Temple and Lehmann bounds for the Lorentzian-screened Coulomb potential in the s wave

In the continuum in three dimensions, H = −½∇² + V(r) in atomic units, with V(r) = −1/(r(1 + 0.004r²)). Bound the lowest level E with ℓ = 0, using N-term polynomials in r times r e^(−r) or in r² times r e^(−0.3r²) as reduced radial functions. Errors are relative to the binding energy.

Bounds are rounded outwards (lower ones down, upper ones up), and Temple's parameter ρ is rounded down. Errors and the gap come from the printed numbers.

Temple's bound, E ≥ ⟨H⟩ − σ²/(ρ − ⟨H⟩) with σ² = ⟨H²⟩ − ⟨H⟩², follows from (H − E)(H − ρ) ≥ 0. It needs a ρ above ⟨H⟩ and no higher than the rest of this sector's spectrum. Interval arithmetic shows V ≥ −1/r. That Coulomb potential, a constant plus ½[−b/r] with b = 2, adds ½[−b²/(2n + 2)²] to that constant for n nodes. It therefore has its second level at ½[−(2/4)²] ≈ −0.1250, so take ρ = −0.125. For reference, node counting gives −0.494135798 < E < −0.494135797. The tables give the N-term Ritz upper bound, that state's variance and Temple bound, and Lehmann's lower bound. Brackets give errors from the middle of the node count's interval.

For u = r e^(−r), Hu/u = 1/r − 0.5 − 1/(r(1 + 0.004r²)). ⟨1/r⟩ = 1 and ⟨1/(r(1 + 0.004r²))⟩ ≈ 0.994115288, so ⟨H⟩ ≈ −0.494115288. The square is 1/r² − 1/r + 0.25 − 2/(r²(1 + 0.004r²)) + 1/(r(1 + 0.004r²)) + 1/(r²(1 + 0.004r²)²), so ⟨H²⟩ ≈ 2.000000000 − 1.000000000 + 0.250000000 − 3.992093268 + 0.994115288 + 1.992138605 ≈ 0.244160625 and σ² ≈ 0.000010707. Temple subtracts 0.000010707/0.36912 ≈ 0.00002901.
With u normalized and ru added, the matrices of 1, H and H² are S ≈ [[1, 1.5], [1.5, 3]], H ≈ [[−0.494115, −0.738341], [−0.738341, −0.971178]] and G ≈ [[0.244161, 0.365384], [0.365384, 1.23305]]. From the unrounded entries, Ritz's equation is λ² + 0.317999301λ − 0.0870322916 ≈ 0. Lehmann's bound, the best Temple bound in the span, is the root below ρ of det(G − ρH − λ(H − ρS)), here λ² − 2.61742156λ − 1.53755289 ≈ 0.
N | Ritz | its σ² | its Temple bound | Lehmann
1 | −0.4941152 (0.0042%) | 0.00001071 | −0.4941443 (0.0017%) | −0.4941443 (0.0017%)
2 | −0.4941312 (0.00093%) | 0.00002057 | −0.494187 (0.010%) | −0.4941417 (0.0012%)
3 | −0.494135773 (5.0×10⁻⁶%) | 1.04×10⁻⁷ | −0.49413606 (0.000053%) | −0.494135811 (2.7×10⁻⁶%)
At N = 3, the Ritz state's innermost 1% of probability carries 72% of σ², and its outermost 1% carries 7%. The node count's ρ = −0.106 would take Lehmann's bound to −0.4941358027 (1.1×10⁻⁶%).

For u = r e^(−0.3r²), Hu/u = 0.9 − 0.18r² − 1/(r(1 + 0.004r²)). ⟨r²⟩ = 5/2 = 2.5 and ⟨1/(r(1 + 0.004r²))⟩ ≈ 0.868288, so ⟨H⟩ ≈ −0.418288. The square is 0.81 − 0.324r² + 0.0324r⁴ − 1.8/(r(1 + 0.004r²)) + 0.36r/(1 + 0.004r²) + 1/(r²(1 + 0.004r²)²), so ⟨H²⟩ ≈ 0.8100 − 0.8100 + 0.3375 − 1.5629 + 0.5176 + 1.1921 ≈ 0.4843 and σ² ≈ 0.3093. Temple subtracts 0.3093/0.2933 ≈ 1.0546.
Adding r²u gives S ≈ [[1, 2.5], [2.5, 10.4167]], H ≈ [[−0.418288, −1.06269], [−1.06269, −1.32366]] and G ≈ [[0.484266, 0.705058], [0.705058, 3.07912]]. From the unrounded entries, Ritz's equation is λ² + 0.0881750λ − 0.138151 ≈ 0. Lehmann's is λ² − 0.00955528λ − 1.67347 ≈ 0.
N | Ritz | its σ² | its Temple bound | Lehmann
1 | −0.418 (15%) | 0.309 | −1.473 (198%) | −1.473 (198%)
2 | −0.4183 (15%) | 0.3037 | −1.454 (194%) | −1.289 (161%)
3 | −0.462 (6.5%) | 0.2857 | −1.310 (165%) | −1.000 (102%)
4 | −0.4636 (6.2%) | 0.2966 | −1.340 (171%) | −0.955 (93%)
6 | −0.4758 (3.7%) | 0.294 | −1.314 (166%) | −0.833 (69%)
8 | −0.481 (2.7%) | 0.2882 | −1.291 (161%) | −0.763 (54%)
At N = 8 (1.4 s), the Ritz state's innermost 1% of probability carries 82% of σ², and its outermost 1% carries 1%.

With ρ = −0.125, the tables give at best −0.494135811 ≤ E ≤ −0.494135773, a gap of 7.7×10⁻⁶%.